Sum-rule bounds on the Van Vleck susceptibility of thioketene

Thioketene, H₂CCS, is planar (yz), with C–C′–S in that order along the twofold axis z. It has C–H = 1.09 Å, C–C′ = 1.31 Å, C′–S = 1.56 Å and ∠HCC′ = 121°. Ĥ is the Coulomb Hamiltonian of 10 electrons (20 more are frozen) in 10 orbitals: 2b₂² 9a₁² 2b₁² 3b₂² 3b₁² of Hartree–Fock (RHF) in aug-cc-pVDZ, and the 5 virtual combinations spanning their coupled response to a magnetic field along y. Its rounded integrals define a finite-basis problem, not the continuum one. Energies are in Eh, with totals counted from E(RHF) = −474.386 Eh. The Fock levels are 2b₂ −0.627 (50% on C), 9a₁ −0.589 (65% on S), 2b₁ −0.502 (46% on C′), 3b₂ −0.427 (65% on S), 3b₁ −0.330 (56% on S), v₁ 0.175, v₂ 0.275, v₃ 0.418, v₄ 0.477 and v₅ 0.625. Percentages are uncertified weights of orbitals on sets of like atoms and, below, of vectors in excitations i → a of the RHF determinant (only the largest are listed).

ψ is the lowest of 4936 ¹A₁ states (in C₂v). An excited state n, at ω above it, has strength s = |⟨n|L_y|ψ⟩|², with the electrons' angular momentum taken about the centre of nuclear charge. Bound ξ_yy = ½Σs/ω in atomic units, from the sums m_k = Σsωᵏ, which are expectation values in ψ, and a sharp floor under ω. Bounds are rounded outwards. Widths are taken from the printed bounds; other table entries, intermediate steps and diagnostics use unrounded values.

L_y takes ψ into 4836 excited ¹B₁ states, as 36% 2b₂ → v₅, 22% 3b₁ → v₂ and 13% 9a₁ → v₁. The lowest (89% 3b₁ → v₂) has ω ≥ Δ = 0.374. Both ψ and Δ come from an untimed diagonalization, and are then verified. The sums are m₀ = 26.0559, m₁ = 18.8626, m₂ = 15.0022 and m₃ = 12.7658. Putting every ω at Δ gives Unsöld's ξ_yy ≤ ½m₀/Δ = 13.028/0.374 ≈ 34.9. The mean is a₁ = m₁/m₀ = 0.72393, so by convexity ξ_yy ≥ 13.028/0.72393 ≈ 17.9. With the variance b₁² = m₂/m₀ − a₁² ≈ 0.05170, the worst case is a 2×2 matrix with elements a₁, b₁ and a* that has one level at Δ. That needs a* = 0.374 + 0.05170/(0.72393 − 0.374) ≈ 0.5217, so ξ_yy ≤ 13.028/(0.72393 − 0.05170/0.5217) ≈ 20.9. From m₃ the true element is a₂ ≈ 0.6905, and 13.028/(0.72393 − 0.05170/0.6905) ≈ 20.07 is a lower bound again. In general the sums through m_2k fix k Lanczos steps, and ξ_yy = ½m₀/(a₁ − b₁²/(a₂ − b₂²/…)). As the derivatives of 1/ω alternate in sign, this is too low when cut off after a_k (Gauss), and too high when closed by the a* that puts a pole at Δ (Radau):
k | a_k | b_k | a* | ξ_yy ≥ | ≤ | width/middle
1 | 0.7239 | 0.2274 | 0.5217 | 17.9 | 20.9 | 15%
2 | 0.6905 | 0.2065 | 0.6266 | 20.07 | 20.33 | 1.3%
3 | 1.021 | 0.5502 | 1.142 | 20.222 | 20.281 | 0.29%
4 | 1.658 | 0.6786 | 1.267 | 20.258 | 20.272 | 0.069%
5 | 1.728 | 0.6448 | 1.277 | 20.2670 | 20.2698 | 0.014%

The 5 steps take 150 ms. At k = 2, Gauss puts the rounded strengths 12.07 at 0.479 and 13.98 at 0.935, and Radau 5.26 at 0.374, 11.74 at 0.671 and 9.05 at 0.996. The uncertified spectrum's main lines are 3.89 at 0.374 (89% 3b₁ → v₂), 2.55 at 0.491 (79% 9a₁ → v₁) and 4.47 at 0.927 (31% 2b₂ → v₅). Radau's pole at Δ gives 35% of its bound, and the real level 26% of ξ_yy. The upper side has 23% of the unrounded slack.

For comparison, coupled Hartree–Fock with all electrons and all of aug-cc-pVDZ gives ξ_yy = 30.0 (uncertified).